A waveguide of width 5 with one bulge

x | 0 | 3 | 7 | 9 | 12 | 15 | 17 | 20 | 23
ceiling | 5 | 8 | 8 | 5 | 3 | 4 | 5 | 4 | 5
floor | 0 | 0 | 0 | 0 | 0 | 0 | 0 | 0 | 0

Two hard walls run straight between these heights, and level beyond them. Bound the eigenvalues λₙ of −∇² below the continuum.

Bounds are rounded outwards (lower ones down, upper ones up), and all levels with the potential V are rounded down. Gaps and percentages come from the printed numbers.

The continuum's edge is π²/25 = 0.3947842. A cross-section of width w costs at least V = π²/w², so the lowest level of −f″ + Vf is a lower bound. Trial states f(x) times the local transverse ground state instead see W = V + (π²(a² + ab + b²)/3 + (a − b)²/4)/w², where a and b are the floor's and ceiling's slopes. So every level of −f″ + Wf is an upper bound (Born–Huang).

x | w | a, b | Ww²
0 to 3 | 5 to 8 | 0, 1 | 4π²/3 + 1/4 = 13.41
3 to 7 | 8 | 0, 0 | π² = 9.870
7 to 9 | 8 to 5 | 0, −3/2 | 7π²/4 + 9/16 = 17.83
9 to 12 | 5 to 3 | 0, −2/3 | 31π²/27 + 1/9 = 11.44
12 to 15 | 3 to 4 | 0, 1/3 | 28π²/27 + 1/36 = 10.26
15 to 17 | 4 to 5 | 0, 1/2 | 13π²/12 + 1/16 = 10.75
17 to 20 | 5 to 4 | 0, −1/3 | 28π²/27 + 1/36 = 10.26
20 to 23 | 4 to 5 | 0, 1/3 | 28π²/27 + 1/36 = 10.26

At the energy edge − κ², the solution that decays on the left starts with f′/f = κ. By Sturm, a level lies lower exactly if f has a node or ends with f′/f < −κ. In unit steps, integrate with each step's least V at κ = 0.42, and with its largest W at κ = 0.31. The integration carries unrounded values.

to x | w there | least V | f′/f | largest W | f′/f
1 | 6 | 0.274 | 0.336 | 0.536 | 0.412
2 | 7 | 0.201 | 0.238 | 0.372 | 0.345
3 | 8 | 0.154 | 0.139 | 0.274 | 0.237
4 | 8 | 0.154 | 0.064 | 0.154 | 0.068
5 | 8 | 0.154 | −0.001 | 0.154 | −0.078
6 | 8 | 0.154 | −0.067 | 0.154 | −0.250
7 | 8 | 0.154 | −0.142 | 0.154 | −0.545
8 | 13/2 | 0.154 | −0.243 | 0.422 | −0.897
9 | 5 | 0.234 | −0.301 | 0.713 | −2.535
10 | 13/3 | 0.395 | −0.187 | 0.609 | node
11 | 11/3 | 0.526 | 0.111 | 0.851 | –
12 | 3 | 0.734 | 0.505 | 1.271 | –
13 | 10/3 | 0.888 | 0.746 | 1.140 | –
14 | 11/3 | 0.734 | 0.725 | 0.924 | –
15 | 4 | 0.617 | 0.656 | 0.763 | –
16 | 9/2 | 0.487 | 0.564 | 0.672 | –
17 | 5 | 0.395 | 0.477 | 0.531 | –
18 | 14/3 | 0.395 | 0.443 | 0.471 | –
19 | 13/3 | 0.453 | 0.469 | 0.547 | –
20 | 4 | 0.526 | 0.524 | 0.641 | –
21 | 13/3 | 0.526 | 0.544 | 0.641 | –
22 | 14/3 | 0.453 | 0.506 | 0.547 | –
23 | 5 | 0.395 | 0.455 | 0.471 | –

The first ends above −0.42 with no node, so no level is below 0.2183. The second has a node, so λ₁ ≤ 0.2987. These and finer steps give these levels, where with V only the first is a bound:

step | levels with V | with W
1 | 0.2254, 0.38881 | 0.2929
1/4 | 0.2345 | 0.2773
1/32 | 0.2376 | 0.2734

Cutting off a lead 1.5 widths down with a Robin wall of coefficient κ leaves a tail that costs at least its threshold minus κ². So λₙ is at least the smaller of that and the cut region's n-th level, which finite elements bound by Lehmann–Goerisch. The same functions, with tails that decay at the rate κ, give upper bounds. Binding is the edge minus the upper bound.

n | κ | lower | upper | binding/edge | gap/binding
1 | 0.3628 | 0.263130 | 0.263131 | 33.3% | 0.00076%

Neumann cuts at x = 0 and 23 leave level 2 at or above 0.4594, so exactly one level lies below the edge. Of the binding energy of λ₁, in steps of 1/32, V gives 119%, and W gives 92%.